Adsorbed layer on the centred rectangular lattice, with V₁, V₃, W₁ and W₂

The infinite centred rectangular lattice consists of the integer points (x, y) with x + y even, with metric R² = x² + 2y². Each site has an occupation n = 0 or 1, and H = Σ V nᵢnⱼ + Σ W nᵢnⱼnₖ, counting each pair once, with couplings labelled by symmetry class. The particles model adatoms on the long-bridge sites of a bcc(110) face, ignoring any lower symmetry of the substrate. W₁ acts on every image of the triangle (0,0), (2,0), (1,1) (2 per site). W₂ acts on every image of the triangle (0,0), (1,1), (0,2) (2 per site).

class | R² | example | pairs per site
1 | 3 | (0,0) to (1,1) | 2
3 | 8 | (0,0) to (0,2) | 1

Bound the least energy per site E₀ at each coverage θ from 0 to 1, for (V₁, V₃, W₁, W₂) = (6, 6, −3, 1), (20, 7, −7, −3), (3, 1, 1, −1), (4, −1, 1, −1), (6, 5, −1, −2), (5, −1, −1, 1), (12, 1, 3, 2), (6, 2, 1, 1), (10, 2, 2, 1) and (6, −1, 1, 1).

With spatial averages θ = ⟨n⟩, P = ⟨nᵢnⱼ⟩ and T = ⟨nᵢnⱼnₖ⟩, the energy per site is E = 2V₁P₁ + V₃P₃ + 2W₁T₁ + 2W₂T₂. An inequality that holds in every state of a small cluster can be averaged over all the cluster's symmetry images. That makes it a linear constraint on these moments in any configuration, periodic or not. Below, a, b, c, … are the values on a cluster's sites, in order, and brackets give the classes of their pairs. Coexisting domains of two structures attain the chord between their points (θ, E). Kanamori's method proves a chord to be E₀ by writing E minus the chord as a sum of nonnegative terms.

For (6, 6, −3, 1), E = 12P₁ + 6P₃ − 6T₁ + 2T₂. A search of periodic cells suggests these structures, with moments (θ, P₁, P₃, T₁, T₂):
I: the empty lattice; (0, 0, 0, 0, 0); E = 0
II: particles only where y ≡ 0 mod 3 (3-site cell); (1/3, 0, 0, 0, 0); E = 0
III: particles only where y ≡ 0, 1 mod 4 (4-site cell); (1/2, 1/4, 0, 1/4, 0); E = 3/2
IV: vacancies only where y ≡ 0 mod 3 (3-site cell); (2/3, 1/3, 1/3, 1/3, 0); E = 4
V: the full lattice; (1, 1, 1, 1, 1); E = 14

On the triangle a (0,0), b (2,0), c (1,1) [ac, bc in class 1; abc in T₁], ⟨ac(1−b) + bc(1−a)⟩ = 2P₁ − 2T₁, so L₁ = P₁ − T₁ ≥ 0.
Chord I–II is exact, as E = 6L₁ + 6P₁ + 6P₃ + 2T₂ ≥ 0.
On the triangle a (0,0), b (1,1), c (0,2) [ab, bc in class 1; ac in 3; abc in T₂], L₂ = ⟨(1−a)(1−b)(1−c)⟩ = 1 − 3θ + 2P₁ + P₃ − T₂ ≥ 0.
Chord II–III is exact, as E − (9θ − 3) = 6L₁ + 3L₂ + 3P₃ + 5T₂ ≥ 0.
On (0,0), (1,1), (0,2) [ab, bc in class 1; abc in T₂], L₃ = ⟨b(1−a)(1−c)⟩ = θ − 2P₁ + T₂ ≥ 0.
Chord III–IV is exact, as E − (15θ − 6) = 6L₁ + 6L₂ + 3L₃ + 5T₂ ≥ 0.
On (0,0), (1,1) [in class 1], L₄ = ⟨(1−a)(1−b)⟩ = 1 − 2θ + P₁ ≥ 0.
Chord IV–V is exact, as E − (30θ − 16) = 6L₁ + 6L₂ + 8L₃ + 10L₄ ≥ 0.

So at chemical potential μ the ground state has θ = 1/3 for 0 < μ < 9, θ = 1/2 for 9 < μ < 15 and θ = 2/3 for 15 < μ < 30. A linear program at fixed θ also bounds E₀, starting from the range that the one-site moment leaves each term alone (Fréchet's inequalities). The table gives its bound at the θ of II, III and IV as larger clusters are admitted, and the worst gap there, relative to the 76/27 by which IV beats a random arrangement with the same θ, which has E = 184/27.

θ | 1/3 | 1/2 | 2/3 | gap
each term alone (Fréchet) | −2 | −3 | 2 | 160%
plus L on ≤ 3 sites | 0 | 3/2 | 4 | 0

For (20, 7, −7, −3), E = 40P₁ + 7P₃ − 14T₁ − 6T₂. The candidates are:
I: θ = 0, E = 0
II: θ = 1/3, E = 0
VI: particles only where x ≡ 0 mod 2 (2-site cell); (1/2, 0, 1/2, 0, 0); E = 7/2
IV: θ = 2/3, E = 11
V: θ = 1, E = 27

On the sites of L₃, ⟨ab(1−c) + bc(1−a)⟩ = 2P₁ − 2T₂, so L₅ = P₁ − T₂ ≥ 0.
Chord I–II is exact, as E = 14L₁ + 6L₅ + 20P₁ + 7P₃ ≥ 0.
Chord II–VI is exact, as E − (21θ − 7) = 14L₁ + 7L₂ + 12P₁ + T₂ ≥ 0.
Chord VI–IV is exact, as E − (45θ − 19) = 14L₁ + 7L₂ + 12L₄ + T₂ ≥ 0.
Chord IV–V is exact, as E − (48θ − 21) = 14L₁ + 7L₂ + L₃ + 14L₄ ≥ 0.
So θ = 1/3 for 0 < μ < 21, θ = 1/2 for 21 < μ < 45 and θ = 2/3 for 45 < μ < 48. At θ = 1/2 the linear program's bound, with Fréchet's inequalities always kept, drops from 7/2 to −7/2 without L₁ and 0 without L₂. No other single L matters there.

For (3, 1, 1, −1), E = 6P₁ + P₃ + 2T₁ − 2T₂. The candidates are:
I: θ = 0, E = 0
II: θ = 1/3, E = 0
VI: θ = 1/2, E = 1/2
VII: vacancies only where x ≡ 0 mod 3 (3-site cell); (2/3, 1/3, 2/3, 0, 1/3); E = 2
V: θ = 1, E = 7

Chord I–II is exact, as E = 2L₅ + 4P₁ + P₃ + 2T₁ ≥ 0.
Chord II–VI is exact, as E − (3θ − 1) = L₂ + L₅ + 3P₁ + 2T₁ ≥ 0.
Chord VI–VII is exact, as E − (9θ − 4) = L₂ + 3L₄ + L₅ + 2T₁ ≥ 0.
On the sites of L₁, L₆ = ⟨c(1−a)(1−b)⟩ = θ − 2P₁ + T₁ ≥ 0.
Chord VII–V is exact, as E − (15θ − 8) = L₂ + 7L₄ + L₅ + 2L₆ ≥ 0.
So θ = 1/3 for 0 < μ < 3, θ = 1/2 for 3 < μ < 9 and θ = 2/3 for 9 < μ < 15. At θ = 1/2 the linear program's bound drops from 1/2 to 0 without L₂. No other single L matters there.

For (4, −1, 1, −1), E = 8P₁ − P₃ + 2T₁ − 2T₂. The candidates are:
I: θ = 0, E = 0
VI: θ = 1/2, E = −1/2
VII: θ = 2/3, E = 4/3
V: θ = 1, E = 7

On (0,0), (0,2) [in class 3], L₇ = ⟨b(1−a)⟩ = θ − P₃ ≥ 0.
Chord I–VI is exact, as E + θ = 2L₅ + L₇ + 6P₁ + 2T₁ ≥ 0.
Chord VI–VII is exact, as E − (11θ − 6) = 6L₄ + 2L₅ + L₇ + 2T₁ ≥ 0.
Chord VII–V is exact, as E − (17θ − 10) = 10L₄ + 2L₅ + 2L₆ + L₇ ≥ 0.
So θ = 1/2 for −1 < μ < 11 and θ = 2/3 for 11 < μ < 17.

For (6, 5, −1, −2), E = 12P₁ + 5P₃ − 2T₁ − 4T₂. The candidates are:
I: θ = 0, E = 0
II: θ = 1/3, E = 0
IV: θ = 2/3, E = 5
V: θ = 1, E = 11

Chord I–II is exact, as E = 2L₁ + 4L₅ + 6P₁ + 5P₃ ≥ 0.
Chord II–IV is exact, as E − (15θ − 5) = 2L₁ + 5L₂ + T₂ ≥ 0.
Chord IV–V is exact, as E − (18θ − 7) = 2L₁ + 5L₂ + L₃ + 2L₄ ≥ 0.
So θ = 1/3 for 0 < μ < 15 and θ = 2/3 for 15 < μ < 18. At θ = 1/3 the linear program's bound drops from 0 to −2/3 without L₁. No other single L matters there.

For (5, −1, −1, 1), E = 10P₁ − P₃ − 2T₁ + 2T₂. The candidates are:
I: θ = 0, E = 0
VI: θ = 1/2, E = −1/2
IV: θ = 2/3, E = 7/3
V: θ = 1, E = 9

Chord I–VI is exact, as E + θ = 2L₁ + L₇ + 8P₁ + 2T₂ ≥ 0.
On the sites of L₂, ⟨a(1−b)(1−c) + c(1−a)(1−b)⟩ = 2θ − 2P₁ − 2P₃ + 2T₂, so L₈ = θ − P₁ − P₃ + T₂ ≥ 0.
Chord VI–IV is exact, as E − (17θ − 9) = 2L₁ + 9L₄ + L₈ + T₂ ≥ 0.
Chord IV–V is exact, as E − (20θ − 11) = 2L₁ + L₃ + 11L₄ + L₈ ≥ 0.
So θ = 1/2 for −1 < μ < 17 and θ = 2/3 for 17 < μ < 20. At θ = 1/2 the linear program's bound drops from −1/2 to −3/2 without L₁. No other single L matters there.

For (12, 1, 3, 2), E = 24P₁ + P₃ + 6T₁ + 4T₂. The candidates are:
I: θ = 0, E = 0
II: θ = 1/3, E = 0
VI: θ = 1/2, E = 1/2
VII: θ = 2/3, E = 10
VIII: vacancies only at (0,0), with periods (2,2), (2,−2) (4-site cell); (3/4, 1/2, 1/2, 1/4, 1/4); E = 15
V: θ = 1, E = 35

Chord I–II is exact, as E = 24P₁ + P₃ + 6T₁ + 4T₂ ≥ 0.
Chord II–VI is exact, as E − (3θ − 1) = L₂ + 22P₁ + 6T₁ + 5T₂ ≥ 0.
On the rhombus a (1,−1), b (0,0), c (2,0), d (1,1) [ab, ac, bd, cd in 1; ad in 3; abc, bcd in T₁; abd, acd in T₂], ⟨2abcd + a(1−b)(1−c)(1−d) + d(1−a)(1−b)(1−c)⟩ = 2θ − 4P₁ − 2P₃ + 2T₁ + 4T₂, so L₉ = θ − 2P₁ − P₃ + T₁ + 2T₂ ≥ 0.
Chord VI–VII is exact, as E − (57θ − 28) = 6L₂ + 22L₄ + 5L₉ + T₁ ≥ 0.
Chord VII–VIII is exact, as E − (60θ − 30) = 6L₂ + 24L₄ + L₆ + 5L₉ ≥ 0.
Chord VIII–V is exact, as E − (80θ − 45) = L₂ + 5L₃ + 44L₄ + 6L₆ ≥ 0.
So θ = 1/3 for 0 < μ < 3, θ = 1/2 for 3 < μ < 57, θ = 2/3 for 57 < μ < 60 and θ = 3/4 for 60 < μ < 80. At θ = 1/2 the linear program's bound drops from 1/2 to 0 without L₂. No other single L matters there.

For (6, 2, 1, 1), E = 12P₁ + 2P₃ + 2T₁ + 2T₂. The candidates are:
I: θ = 0, E = 0
II: θ = 1/3, E = 0
VI: θ = 1/2, E = 1
IV: θ = 2/3, E = 16/3
VIII: θ = 3/4, E = 8
V: θ = 1, E = 18

Chord I–II is exact, as E = 12P₁ + 2P₃ + 2T₁ + 2T₂ ≥ 0.
Chord II–VI is exact, as E − (6θ − 2) = 2L₂ + 8P₁ + 2T₁ + 4T₂ ≥ 0.
Chord VI–IV is exact, as E − (26θ − 12) = 4L₂ + 8L₄ + 2L₉ + 2T₂ ≥ 0.
Chord IV–VIII is exact, as E − (32θ − 16) = 4L₂ + 2L₃ + 12L₄ + 2L₉ ≥ 0.
Chord VIII–V is exact, as E − (40θ − 22) = 2L₂ + 4L₃ + 20L₄ + 2L₆ ≥ 0.
So θ = 1/3 for 0 < μ < 6, θ = 1/2 for 6 < μ < 26, θ = 2/3 for 26 < μ < 32 and θ = 3/4 for 32 < μ < 40. At θ = 1/2 the linear program's bound drops from 1 to 0 without L₂. No other single L matters there.

For (10, 2, 2, 1), E = 20P₁ + 2P₃ + 4T₁ + 2T₂. The candidates are:
I: θ = 0, E = 0
II: θ = 1/3, E = 0
VI: θ = 1/2, E = 1
VIII: θ = 3/4, E = 25/2
V: θ = 1, E = 28

Chord I–II is exact, as E = 20P₁ + 2P₃ + 4T₁ + 2T₂ ≥ 0.
Chord II–VI is exact, as E − (6θ − 2) = 2L₂ + 16P₁ + 4T₁ + 4T₂ ≥ 0.
Chord VI–VIII is exact, as E − (46θ − 22) = 6L₂ + 16L₄ + 4L₉ ≥ 0.
Chord VIII–V is exact, as E − (62θ − 34) = 2L₂ + 4L₃ + 32L₄ + 4L₆ ≥ 0.
So θ = 1/3 for 0 < μ < 6, θ = 1/2 for 6 < μ < 46 and θ = 3/4 for 46 < μ < 62. At θ = 1/2 the linear program's bound drops from 1 to 0 without L₂. No other single L matters there.

For (6, −1, 1, 1), E = 12P₁ − P₃ + 2T₁ + 2T₂. The candidates are:
I: θ = 0, E = 0
VI: θ = 1/2, E = −1/2
VII: θ = 2/3, E = 4
VIII: θ = 3/4, E = 13/2
V: θ = 1, E = 15

Chord I–VI is exact, as E + θ = L₇ + 12P₁ + 2T₁ + 2T₂ ≥ 0.
Chord VI–VII is exact, as E − (27θ − 14) = 14L₄ + L₉ + T₁ ≥ 0.
Chord VII–VIII is exact, as E − (30θ − 16) = 16L₄ + L₆ + L₉ ≥ 0.
Chord VIII–V is exact, as E − (34θ − 19) = L₃ + 19L₄ + 2L₆ + L₈ ≥ 0.
So θ = 1/2 for −1 < μ < 27, θ = 2/3 for 27 < μ < 30 and θ = 3/4 for 30 < μ < 34.

The searches whose results were kept took 0.5 s.